The best order of 9 unequal inverse-square repellers on a ring

9 classical particles move on a circle of radius 1: 3 of kind A (charge q = 1), 3 of kind B (charge q = 3), 2 of kind C (charge q = 4) and 1 of kind D (charge q = 9). A pair at chord distance r adds qq′/r². Find the order in the ground state, and enclose its energy E₀.

Bounds, including the cost of other orders, are rounded outwards (lower ones down, upper ones up), and the closest rival's energy down and its slack up. Percentages come from the printed bounds.

Clusters first. Each pair is best off diametrically opposite, which gives AA 3 × 0.25, AB 9 × 0.75, AC 6 × 1, AD 3 × 2.25, BB 3 × 2.25, BC 6 × 3, BD 3 × 6.75, CC 1 × 4, CD 2 × 9. So E₀ ≥ 87.25. The sum of a triple's three such pair energies has the minimum (certified as below) AAA 1.000 (×1), AAB 2.250 (×9), AAC 2.843 (×6), AAD 5.693 (×3), ABB 4.779 (×9), ABC 5.977 (×18), ABD 11.722 (×9), ACC 7.464 (×3), ACD 14.605 (×6), BBB 9.000 (×1), BBC 10.968 (×6), BBD 20.250 (×3), BCC 13.292 (×3), BCD 24.235 (×6), CCD 28.718 (×1). Each pair lies in 7 triples, and dividing the total by 7 gives E₀ ≥ 110.15. The 126 clusters of 4, divided by 21, give 132.54. The 126 clusters of 5, divided by 35, give 155.03.

In a fixed cyclic order a pair's angle θ stays between 0 and 2π, and with r = 2 sin(θ/2) its energy has a second derivative of at least (1/8)qq′. Under shifts δ with Σqδ = 0, the pairs' Taylor terms ½ × (1/8)qq′(δ − δ′)² add up to (29/16)Σqδ², as Σq = 29. So trial angles with net torques G (per radian) bound their whole order by E ≥ E_trial − Σ (4/29)G²/q. Take ABBBCACAD at 0, 32.72, 74.58, 116.42, 161.73, 196.5, 231.32, 267.39, 313.95 degrees. For each later particle, a row gives the distance, the pair energy and the torque on that particle, each calculated from the angles.
A₁ | 0.563, 9.45312, 32.2019 | 1.212, 2.0433, 2.6832 | 1.7, 1.0381, 0.6434 | 1.975, 1.02586, 0.165 | 1.979, 0.25526, −0.037 | 1.803, 1.23079, −0.5913 | 1.446, 0.47822, −0.4569 | 0.782, 14.70734, −34.6063
B₂ | 0.714, 17.63168, 46.1004 | 1.334, 5.05467, 5.6434 | 1.805, 3.68221, 1.7559 | 1.98, 0.76523, 0.109 | 1.974, 3.08045, −0.5044 | 1.777, 0.9504, −0.4913 | 1.269, 16.76494, −20.4209
B₃ | 0.714, 17.64778, 46.1666 | 1.379, 6.31394, 6.6361 | 1.749, 0.9812, 0.5448 | 1.959, 3.12708, 0.6436 | 1.988, 0.75945, −0.0853 | 1.738, 8.94341, −5.0981
B₄ | 0.77, 20.22045, 48.4454 | 1.287, 1.81219, 2.1566 | 1.686, 4.22227, 2.6951 | 1.936, 0.80027, 0.2072 | 1.977, 6.91046, −1.0655
C₅ | 0.598, 11.20121, 35.7759 | 1.141, 12.2838, 17.6774 | 1.594, 1.57489, 1.1941 | 1.942, 9.55037, 2.3617
A₆ | 0.598, 11.17006, 35.6219 | 1.16, 0.74336, 1.0443 | 1.709, 3.08014, 1.8709
C₇ | 0.619, 10.43287, 32.0425 | 1.32, 20.64875, 23.4916
A₈ | 0.79, 14.40436, 33.4787
particle | G | slack
A₁ | −0.002 | 5.5×10⁻⁷
B₂ | 0.0098 | 4.4×10⁻⁶
B₃ | −0.0241 | 2.7×10⁻⁵
B₄ | 0.0146 | 9.8×10⁻⁶
C₅ | −0.0067 | 1.5×10⁻⁶
A₆ | 0.0122 | 2.1×10⁻⁵
C₇ | 0.0082 | 2.3×10⁻⁶
A₈ | −0.0241 | 8.0×10⁻⁵
D₉ | 0.0121 | 2.2×10⁻⁶
The rows' pair energies sum to 30.23199 + 47.92958 + 37.77286 + 33.96564 + 34.61027 + 14.99356 + 31.08162 + 14.40436. The minimum for ABBBCACAD is therefore in [244.98973, 244.98989].

trial for ABBBCACAD | lower | upper | gap/E₀
equal spacing | −132 | 252 | 157%
equilibrium rounded to 5° | 208 | 246 | 16%
equilibrium rounded to 1° | 240.6 | 245.1 | 1.8%
equilibrium rounded to 0.1° | 244.975 | 244.991 | 0.0065%
Measured from the final upper bound, the cluster bounds leave 64%, 55%, 46% and 37%.

The closest rival, ABBCACBAD, taken at 0, 32.74, 74.71, 120.06, 154.77, 189.5, 234.99, 267.83, 313.95, has the torques 0.011, −0.015, −0.01, 0.032, 0.012, −0.047, 0.036, −0.019, −0.001, so it can't go below its energy less its slack, 245.0005 − 0.0003 = 245.0002. Certifying all 280 orders (up to rotation and reflection) at their equilibria, in interval arithmetic, took 0.7 s. The table has the lowest 14 and the highest two.
rank | order | spacings, each to the nearest degree | E, at least
1 | ABBBCACAD | 33, 42, 42, 45, 35, 35, 36, 47, 46 | 244.98987
2 | ABBCACBAD | 33, 42, 45, 35, 35, 45, 33, 46, 46 | 245.0005
3 | ABBCBACAD | 33, 42, 45, 45, 32, 34, 36, 47, 46 | 245.218
4 | ABACBCBAD | 33, 32, 34, 45, 46, 46, 33, 46, 46 | 245.254
5 | ABACBBCAD | 33, 32, 34, 45, 42, 46, 36, 47, 46 | 245.262
6 | ABBCABCAD | 33, 42, 45, 34, 32, 45, 36, 47, 46 | 245.264
7 | ABCABCBAD | 33, 45, 34, 32, 45, 46, 33, 46, 46 | 245.277
8 | ABBCBADAC | 31, 42, 45, 46, 33, 46, 46, 36, 34 | 245.285
9 | ABACCBBAD | 33, 32, 34, 49, 46, 42, 33, 46, 46 | 245.318
10 | ABBACBCAD | 33, 42, 31, 34, 45, 46, 36, 47, 46 | 245.319
11 | ABBBCADAC | 31, 41, 42, 46, 36, 47, 47, 36, 34 | 245.321
12 | ABBCADABC | 31, 42, 46, 36, 47, 46, 33, 45, 34 | 245.332
13 | ABBACCBAD | 33, 42, 31, 34, 49, 46, 33, 46, 46 | 245.396
14 | ABBBACCAD | 33, 42, 41, 31, 34, 49, 36, 47, 46 | 245.460
279 | AAABBDCCB | 21, 21, 30, 41, 58, 63, 50, 45, 30 | 251.68
280 | AAABBCDCB | 21, 21, 30, 41, 45, 63, 63, 45, 30 | 252.18
The first equilibrium's energy is at most 244.98988. So 244.98987 ≤ E₀ ≤ 244.98988, and the ground state is ABBBCACAD. Any inequivalent order costs at least 0.010 more, about 0.0041% of E₀.